Certifying the spin gap of a C₁₂H₁₂ hydrocarbon with one heptagon in the Hubbard model

The molecule is C₁₂H₁₂, with the SMILES C=CC(C=C)=C1C=CC=CC=C1. Its 12 carbons, numbered in that order, have one π orbital each, and the 12 bonds are 1–2–3–4–5, 6–7–…–12, 3–6 and 6–12. The Hamiltonian is H = −Σ tᵢⱼhᵢⱼ + U Σ nᵢ↑nᵢ↓, where hᵢⱼ = Σσ (c†ᵢσ cⱼσ + h.c.) hops along a bond. The hopping tᵢⱼ is 0.9 on 2–3, 3–4, 6–7, 6–12, 8–9 and 10–11, and 1.1 on the other bonds, with U = 1.5.

For 12 π electrons in this finite lattice model, E(S) is the lowest energy with total spin S. Which spin lies lowest, and by how much?

Bounds are rounded outwards (lower ones down, upper ones up). Gaps and percentages come from the rounded numbers.

The Hückel levels are −2.1934, −1.7594, −1.2830, −1.1658, −1.1000, −0.2282, 0.5732, 0.5828, 1.1000, 1.5163, 1.8098 and 2.1478, so 12 free electrons close a shell below a gap of 0.8014. Atom by atom, the frontier orbitals are (0.40, 0.08, −0.47, 0.08, 0.40, −0.23, 0.26, 0.25, −0.25, −0.25, 0.25, 0.26) at −0.2282 and (0, 0, 0, 0, 0, 0, 0.49, −0.26, −0.44, 0.44, 0.26, −0.49) at 0.5732. The odd ring on atoms 6, 7, 8, 9, 10, 11 and 12 puts the graph outside Lieb's theorem. The table has the first four of the seven possible spins.

S | multiplets | free electrons | E(S) ≤ (Lanczos vector)
0 | 226,512 | −15.46 | −11.484
1 | 382,239 | −14.66 | −10.797
2 | 196,625 | −12.98 | −9.409
3 | 44,044 | −10.71 | −7.821

The trial states suggest Δ = E(1) − E(0) ≈ 0.687, but a positive lower bound on Δ needs a lower bound on E(1) above −11.484. We minimize ⟨H⟩ over moments for which ⟨A†B⟩ is a positive semidefinite matrix, and verify the dual solution in interval arithmetic. The sector enters as ⟨A†Z⟩ = 0 for Z = Σnᵢ − 12 and the total Sᶻ − S and S⁺, which annihilate a multiplet's top state. Moments are averaged over the four permutations of the atoms that preserve H. Rung 0 draws A and B from 1, cᵢσ, nᵢ, nᵢ↑nᵢ↓, cᵢ↑cᵢ↓ and the spins Sᵢ, and each later rung adds a family, all together with adjoints, spin-rotated images and i ↔ j.

rung | added | moments | seconds | E(0) ≥ | E(1) ≥ | Δ ≥ | Δ ≤
0 | – | 219 and 396 | 0.3 | −15.396 | −14.648 | −3.164 | 4.599
1 | nᵢ↓cᵢ↑ on the 12 atoms | 304 and 566 | 0.5 | −11.800 | −11.284 | 0.200 | 1.003
2 | Sᶻᵢcⱼ↑ + S⁻ᵢcⱼ↓ on the 12 bonds | 595 and 1168 | 2.2 | −11.619 | −11.052 | 0.432 | 0.822
3 | Sᶻᵢcₖ↑ + S⁻ᵢcₖ↓ on the 14 pairs i, k two bonds apart | 1132 and 2357 | 11 | −11.554 | −10.994 | 0.490 | 0.757
4 | c†ᵢσ cⱼσ′ and cᵢσ cⱼσ′ on the 12 bonds | 1424 and 3116 | 22 | −11.552 | −10.988 | 0.496 | 0.755
5 | nᵢcⱼ↑ on the 12 bonds | 2014 and 4327 | 60 | −11.542 | −10.958 | 0.526 | 0.745

Rung 1 is the first to prove Δ > 0, and the last bracket is 32% as wide as the expected gap. For the other spins, rung 1 without the condition on S⁺ gives E(S) ≥ −9.995 for all S ≥ 2. So the ground state is a singlet, and these bounds put every other spin at least 0.526 higher. The differences of each rung's two lower bounds, 0.516, 0.567, 0.560, 0.564 and 0.584 from rung 1 on, are only estimates. At rung 2, a rotation-invariant mixture with only ⟨S²⟩ ≥ 2 has 595 moments and gives E(1) ≥ −11.622, a loss of 0.570. Keeping Sᶻ = 1 but dropping the condition on S⁺ gives −11.052, with no loss at these digits.

Some uncertified moments at rung 5, beside the symmetry-averaged trial states', are:

moment | S = 0, optimum | S = 0, trial | S = 1, optimum | S = 1, trial
⟨Sᶻ₁⟩ | 0.000 | 0.000 | 0.126 | 0.169
⟨Sᶻ₂⟩ | 0.000 | 0.000 | −0.013 | −0.015
⟨Sᶻ₃⟩ | 0.000 | 0.000 | 0.147 | 0.182
⟨Sᶻ₆⟩ | 0.000 | 0.000 | 0.065 | 0.163
⟨Sᶻ₇⟩ | 0.000 | 0.000 | 0.105 | 0.002
⟨Sᶻ₈⟩ | 0.000 | 0.000 | 0.080 | 0.132
⟨Sᶻ₉⟩ | 0.000 | 0.000 | 0.095 | 0.040
⟨h₁₂⟩ | 1.732 | 1.749 | 1.607 | 1.547
⟨h₂₃⟩ | 0.769 | 0.748 | 0.901 | 0.974
⟨h₃₆⟩ | 1.373 | 1.405 | 1.010 | 0.779
⟨h₆₇⟩ | 0.800 | 0.778 | 0.951 | 0.989
⟨h₇₈⟩ | 1.581 | 1.611 | 1.292 | 1.446
⟨h₈₉⟩ | 0.845 | 0.815 | 1.028 | 0.779
⟨h₉,₁₀⟩ | 1.571 | 1.603 | 1.265 | 1.591
electrons per orbital at −0.2282 | 1.867 | 1.918 | 1.085 | 1.023
electrons per orbital at 0.5732 | 0.088 | 0.055 | 0.548 | 0.056
electrons per orbital at 0.5828 | 0.091 | 0.070 | 0.486 | 0.980
electrons per orbital at 1.1000 | 0.050 | 0.049 | 0.055 | 0.056

For other values of U the first rungs give these lower bounds on Δ.

U | E(0) ≤ | E(1) ≤ | difference | rung 1 | rung 2 | rung 3
1 | −12.688 | −11.968 | 0.720 | 0.425 | 0.562 | 0.606
2 | −10.401 | −9.747 | 0.654 | −0.010 | 0.312 | 0.383
4 | −7.191 | −6.674 | 0.517 | −0.554 | −0.006 | 0.113
8 | −4.150 | −3.831 | 0.319 | −0.681 | −0.136 | 0.015
16 | −2.171 | −2.001 | 0.170 | −0.439 | −0.099 | 0.019